A Delsarte–Yudin test of a cyclic code of length 24 and dimension 4 over GF(3) as a ground state of 1/r² on S⁴⁷

N = 81 classical particles lie on the unit sphere in ℝ⁴⁸, and r is the chord between two. The energy E sums 1/r² over all 3240 pairs, and E₀ is its minimum. The candidate is the sequences of length 24 over GF(3) that obey the linear recurrence with characteristic polynomial z⁴ + z³ + z² + 2, with each symbol replaced by a vertex of an equilateral triangle centred at 0 and the whole vector normalized.

Bounds are rounded outwards (lower ones down, upper ones up). Unlike other decimals, differences from a bound (also as percentages) use its printed value.

Words that differ in w places have the inner product 1 − (1/16)w. The code is linear, and listing it gives each word's partners as 16 at w = 15, 54 at w = 16, 8 at w = 18, 2 at w = 24.

With t = x·y = 1 − r²/2, a pair has f(t) = 1/(2 − 2t). The zonal polynomials of S⁴⁷ are P₁ = t, P₂ = (48t² − 1)/47, P₃ = (50t³ − 3t)/47, … Decimals are calculated from unrounded values, and then rounded.
t | partners n | f | P₂ | P₃
−1/2 | 2 | 1/3 | 11/47 | −19/188
−1/8 | 8 | 4/9 | −1/188 | 71/12032
0 | 54 | 1/2 | −1/47 | 0
1/16 | 16 | 8/15 | −13/752 | −359/96256
So E/N = ½ Σ n f = 1789/90. The candidate's structure factors S_k = 1 + Σ n P_k are S₁ = 0, S₂ = 0, S₃ = 4725/6016, so it's a 2-design. Any configuration's S_k are sums of squares, and for h = Σ c_k P_k,
2E/N = 81c₀ − h(1) + Σ n (f − h) + Σ_(k≥1) c_k S_k.
A bound needs h ≤ f and c₁, c₂, … ≥ 0.

Interpolating f at its own −1/2, −1/2, −1/8, −1/8, 0, 0, 1/16, 1/16 gives Newton coefficients 1/3, 2/9, 16/81, 128/729, 128/729, 128/729, 2048/10935, 32768/164025, and h = 0.5110936 + 0.5330193 P₁ + 0.5528228 P₂ + 0.5630833 P₃ + 0.5443163 P₄ + 0.4670194 P₅ + 0.3170865 P₆ + 0.1337809 P₇. It proves E₀/N ≥ 18.8881, and misses the candidate by (c₃S₃ + c₄S₄ + c₅S₅ + c₆S₆ + c₇S₇)/2 ≈ 0.990.

In an ideal 2-design, the 80 partners would have Σt = −1, Σt² = 11/16. Radau quadrature puts them at −1 and the root of 1264t + 5, that is at −1, −0.004, with weights 0.69, 79.31. Let h touch f nearby. The divided differences of f at −1, 0, 0 are
order 0: 1/4, 1/2, 1/2
order 1: 1/4, 1/2
order 2: 1/4
Newton's products expand as
t + 1 = 1 + P₁
(t + 1)t = 1/48 + P₁ + (47/48) P₂
So h = 97/192 + (1/2) P₁ + (47/192) P₂. The slack f − h = (1/4)(t + 1)t²/(1 − t) is nonnegative on [−1, 1). Hence E₀/N ≥ (81c₀ − h(1))/2 = (81 × 97/192 − 5/4)/2, and
19.8359 ≤ E₀/N ≤ 19.8778.

These bounds differ by 0.0419, which is 7.4% of the 0.567 saved over random positions. Of the slack, 49.8% comes from t = −1/2, 29.0% from t = −1/8 and 21.2% from t = 1/16. The candidate is not a ground state: numerical descent reaches a verified E/N ≤ 19.8519, which is below the candidate's E/N by 0.0259, or 62% of the gap. So 19.8359 ≤ E₀/N ≤ 19.8519.

Lower degrees give 19.75 (degree 1, contacts at −0.013).